A particle in a polyiamond of 29 triangles

·· ▼A ▲B ▼C ▲D ▼E ▲F ··
▼G ▲H ▼I ▲J ▼K ▲L ·· ··
▲M ▼N ▲O ▼P ▲Q ▼R ▲S ··
▼T ·· ▼U ▲V ▼W ▲X ▼Y ▲Z
·· ·· ·· ▼a ·· ·· ▲b ▼c

These equilateral triangles of side 1 are joined along their common edges. Bound the lowest eigenvalue λ₁ of the continuum −∇² with hard walls. Which corners limit the accuracy?

Bounds are rounded outwards (lower ones down, upper ones up), and the tabulated levels μ are rounded down. Gaps come from the printed bounds.

The area is 29√3/4, so Faber–Krahn gives λ₁ ≥ 1.446. Along the three lattice directions, chord lengths ℓ are at most (4, 4, 4) in N, O and P; (5, 4, 3) in C, D, K and R; (4, 4, 3) in B, H, I, J, Q and U. Each chord costs at least π²/ℓ², |∇ψ|² is 2/3 of the three squared derivatives' sum, and no triangle, listed or not, has a smaller Σ1/ℓ² than the first, so λ₁ ≥ (2π²/3)(1/16 + 1/16 + 1/16) ≥ 1.233.

Crouzeix–Raviart functions are linear on each triangle and match only at edge midpoints. Their lowest level μ obeys μu = 16u − 4s, where s sums u over the other edges of an edge's two triangles. By Collatz–Wielandt, the largest s/u for any positive u on the 33 inner edges bounds μ from below:

edge | u | s | s/u ≤
AB | 26 | 33 + 58 = 91 | 3.500
BC | 33 | 26 + 58 + 32 = 116 | 3.516
BI | 58 | 26 + 33 + 65 + 82 = 206 | 3.552
CD | 32 | 33 + 26 + 52 = 111 | 3.469
DE | 26 | 32 + 52 + 8 = 92 | 3.539
DK | 52 | 32 + 26 + 77 + 48 = 183 | 3.520
EF | 8 | 26 | 3.250
GH | 34 | 65 + 56 = 121 | 3.559
HI | 65 | 58 + 34 + 56 + 82 = 230 | 3.539
HN | 56 | 34 + 65 + 37 + 63 = 199 | 3.554
IJ | 82 | 58 + 65 + 77 + 91 = 291 | 3.549
JK | 77 | 52 + 82 + 91 + 48 = 273 | 3.546
JP | 91 | 82 + 77 + 81 + 84 = 324 | 3.561
KL | 48 | 52 + 77 + 41 = 170 | 3.542
LR | 41 | 48 + 63 + 35 = 146 | 3.561
MN | 37 | 56 + 11 + 63 = 130 | 3.514
MT | 11 | 37 | 3.364
NO | 63 | 56 + 37 + 81 + 50 = 224 | 3.556
OP | 81 | 91 + 63 + 50 + 84 = 288 | 3.556
OU | 50 | 63 + 81 + 33 = 177 | 3.540
PQ | 84 | 91 + 81 + 63 + 64 = 299 | 3.560
QR | 63 | 41 + 84 + 64 + 35 = 224 | 3.556
QW | 64 | 84 + 63 + 44 + 36 = 227 | 3.547
RS | 35 | 41 + 63 + 19 = 123 | 3.515
SY | 19 | 35 + 19 + 12 = 66 | 3.474
UV | 33 | 50 + 44 + 22 = 116 | 3.516
VW | 44 | 64 + 33 + 22 + 36 = 155 | 3.523
Va | 22 | 33 + 44 = 77 | 3.500
WX | 36 | 64 + 44 + 19 = 127 | 3.528
XY | 19 | 19 + 36 + 12 = 67 | 3.527
YZ | 12 | 19 + 19 + 4 = 42 | 3.500
Zc | 4 | 12 + 2 = 14 | 3.500
bc | 2 | 4 | 2.000

So μ ≥ 16 − 4×146/41 = 72/41, from LR. Liu's bound 1/λ₁ ≤ 1/μ + (0.1893h)² allows for what such functions miss on triangles of side h. With h = 1 it gives λ₁ ≥ 1.652. From above, take a continuous piecewise linear ψ with these values on the lattice with h = 1/2, where dots lie on the wall:

     ·   ·   ·   ·   ·   ·   ·
       ·   3   6   6   3   1   ·
 ·   ·   ·   9  12   9   ·   ·   ·
   ·   4  10  16  16  10   ·
     ·   9  16  20  18  10   ·
   ·   4  11  18  20  16   8   ·
 ·   1   ·  10  15  15  11   5   ·
   ·   ·   ·   7   9   8   5   2   ·
     ·       ·   3   ·   ·   ·   0   ·
               ·   ·       ·   0   ·
                 ·       ·   ·   ·

With Σψ² = 4396 and Σψψ′ = 11395 over neighbouring pairs, λ₁ ≤ 32(13188 − 11395)/(13188 + 11395) ≤ 2.334. On finer meshes, the same two methods give:

h | edges | μ | lower | upper | gap/upper | time
1/2 | 153 | 2.021 | 1.985 | 2.328 | 15% | 50 ms
1/4 | 654 | 2.096 | 2.086 | 2.209 | 5.6% | 40 ms
1/8 | 2700 | 2.126 | 2.123 | 2.170 | 2.2% | 90 ms
1/16 | 10968 | 2.1379 | 2.137 | 2.156 | 0.88% | 0.8 s (also bounding λ₂ to λ₅)

The finest mesh also proves λ₂ ≥ ρ = 4.45. For a normalized trial state u of energy Λ < ρ and a field σ with div σ = −Λu, let η² = ∫|σ − ∇u|². Lehmann–Goerisch gives 1/λ₁ ≤ 1/Λ + ρη²/(Λ²(ρ − Λ)).

degree | triangles | η² | lower | upper Λ | gap/upper | time
2 | 116 | 0.03213 | 2.107 | 2.16887 | 2.9% | 30 ms
4 | 116 | 0.0083 | 2.135 | 2.1514 | 0.76% | 50 ms
2 | 244, graded | 0.0046 | 2.1414 | 2.1503 | 0.41% | 30 ms
4 | 372, graded | 3.9×10⁻⁵ | 2.146162 | 2.146238 | 0.0035% | 80 ms

At a corner of angle θ, ψ grows as r to the power 180°/θ. With degree 4 and no grading, the small triangles that touch singular corners hold these shares of η²:

corner shared by | angle | exponent | share
ABGHI | 300° | 3/5 | 37.3%
MNOTU | 300° | 3/5 | 29.8%
DEFKL | 300° | 3/5 | 22.5%
VWXa | 240° | 3/4 | 4.4%
GHMN | 240° | 3/4 | 3.9%
XYZbc | 300° | 3/5 | 1.7%
the other four together | – | – | <0.1%

The rest of the mesh holds 0.4%.